Lower bounds from smaller clusters, for charges (−1, +1, +2, −1) of masses (10, 5, 3, 1)

Four point charges move in continuous three-dimensional space, with H = Σ pᵢ²/2mᵢ + Σᵢ<ⱼ qᵢqⱼ/rᵢⱼ and ħ = 1. Particles 1 to 4 have charges −1, +1, +2, −1 and masses 10, 5, 3, 1. E is the bottom of the spectrum, at zero total momentum. Labels such as 12 name groups of particles. Bound E by splitting H.

Bounds are rounded outwards (lower ones down, upper ones up). Gaps, and percentages of them, come from the printed numbers.

If H is split into pieces, E is at least the sum of their ground energies. An attraction −g/r with kinetic energy νk²/2, where the momentum k is conjugate to the separation, has the ground energy −g²/(2ν). An isolated pair has ν = 1/mᵢ + 1/mⱼ:
attracting pairs | g | ν | energy alone
12 | 1 | 0.3 | −5/3
13 | 2 | 13/30 | −60/13
24 | 1 | 1.2 | −5/12
34 | 2 | 4/3 | −1.5

Drop the repulsions (14, 23) and divide each particle's kinetic energy equally among its attractions. Rounded down, the pairs get ν₁₂ = 0.15; ν₁₃ = 0.2166; ν₂₄ = 0.6; ν₃₄ = 2/3, so E ≥ −½[1/0.15 + 4/0.2166 + 1/0.6 + 4/(2/3)] ≥ −16.401. Better, particle 1 gives 0.11 to 12 and 0.89 to 13; 2 gives all to 12; 3 gives all to 13; 4 gives 0.33 to 24 and 0.67 to 34. Then ν₁₂ = 0.211; ν₁₃ = 0.4223; ν₂₄ = 0.33; ν₃₄ = 0.67, and E ≥ −½[1/0.211 + 4/0.4223 + 1/0.33 + 4/0.67] ≥ −11.606.

At zero total momentum p₁ can be eliminated, and any combination Σcₙpₙ with cⱼ − cᵢ = 1 (and c₁ = 0) is conjugate to the separation of i and j. A semidefinite program picks
k₁₂ = p₂ + 0.122p₃ + 0.336p₄, ν₁₂ = 0.26
k₁₃ = 0.193p₂ + p₃ + 0.412p₄, ν₁₃ = 0.414
k₂₄ = −0.203p₂ + 0.043p₃ + 0.797p₄, ν₂₄ = 0.47
k₃₄ = 0.07p₂ − 0.122p₃ + 0.878p₄, ν₃₄ = 0.909
To three decimals, Σνk² is 0.299p₂² + 0.432p₃² + 1.099p₄² + 0.2p₂·p₃ + 0.2p₂·p₄ + 0.2p₃·p₄, and twice the kinetic energy is 0.3p₂² + 0.433p₃² + 1.1p₄² + 0.2p₂·p₃ + 0.2p₂·p₄ + 0.2p₃·p₄. Unrounded, the latter minus the former is positive semidefinite. So E ≥ −½[1/0.26 + 4/0.414 + 1/0.47 + 4/0.909] ≥ −10.019.

A triple can also keep part of a repulsion. Each takes a positive part of the kinetic form, which fixes its three ν (rounded here, with their shares of the isolated values; the rest of each is spent in triples that lack that pair). Its energy is at least inf (hφ)/φ for its Hamiltonian h and any φ > 0 (Barta). Here log φ is a polynomial of 255 terms in compactified distances, and Bernstein expansions verify the infimum. With optimized shares:
123: potential −1/r₁₂ − 0.9/r₁₃ + 1/r₂₃, with ν₁₂ = 0.2611 (87%), ν₁₃ = 0.1929 (45%), ν₂₃ = 0.2323 (44%). Its pair 13 alone would have −2.100, and the triple is above −2.1182.
134: potential −1.1/r₁₃ − 1.04/r₃₄ + 1/r₁₄, with ν₁₃ = 0.2402 (55%), ν₃₄ = 0.3470 (26%), ν₁₄ = 0.1086 (9.9%). Its pair 13 alone would have −2.519, and the triple is above −2.5456.
234: potential −1/r₂₄ − 0.96/r₃₄ + 1/r₂₃, with ν₂₄ = 1.0596 (88%), ν₃₄ = 0.9308 (70%), ν₂₃ = 0.0274 (5.1%). Its pair 34 alone would have −0.4951, and the triple is above −0.5553.
No attraction goes to 124. So E ≥ −2.1182 − 2.5456 − 0.5553 ≥ −5.220.

From above, 200 correlated Gaussians give E ≤ −5.103, in ball arithmetic. Relative to that energy:
pieces | E ≥ | gap | seconds
pairs, equal shares | −16.401 | 221% | –
pairs, tuned shares | −11.606 | 127% | –
pairs, mixed momenta | −10.019 | 96% | 0.04
triples | −5.220 | 2.3% | 77
Thus −5.220 ≤ E ≤ −5.103, from the row for triples. Triples close 98% of the gap that pairs leave.

The rest is uncertified. The triples' own trial energies add up to −5.190, so up to about 26% of their gap comes from bounding them, and the rest from the splitting. With the repulsions dropped, the best triples would give about −9.84. In the Gaussian state the repulsion is 0.750 (14) and 0.660 (23), or 29% of the pairs' gap of 4.916. Each triple's mean in that state exceeds its bound. The last column is the loss, relative to |E|, of the best splitting without that triple and its copies.
triple | mean | excess, over all copies | loss without it
123 | −2.0669 | 0.0513 | 33%
134 | −2.5127 | 0.0329 | 23%
234 | −0.5241 | 0.0312 | 15%

The relaxations' optimal ⟨1/r⟩, beside the Gaussian state's:
pairs | coupling | pairs' optimum | triples' optimum | Gaussians
12 | −1 | 3.85 | 0.59 | 0.331
13 | −2 | 4.83 | 4.5 | 4.60
14 | +1 | dropped | 0.77 | 0.750
23 | +2 | dropped | 0.44 | 0.330
24 | −1 | 2.13 | 0.71 | 0.524
34 | −2 | 2.20 | 0.87 | 0.780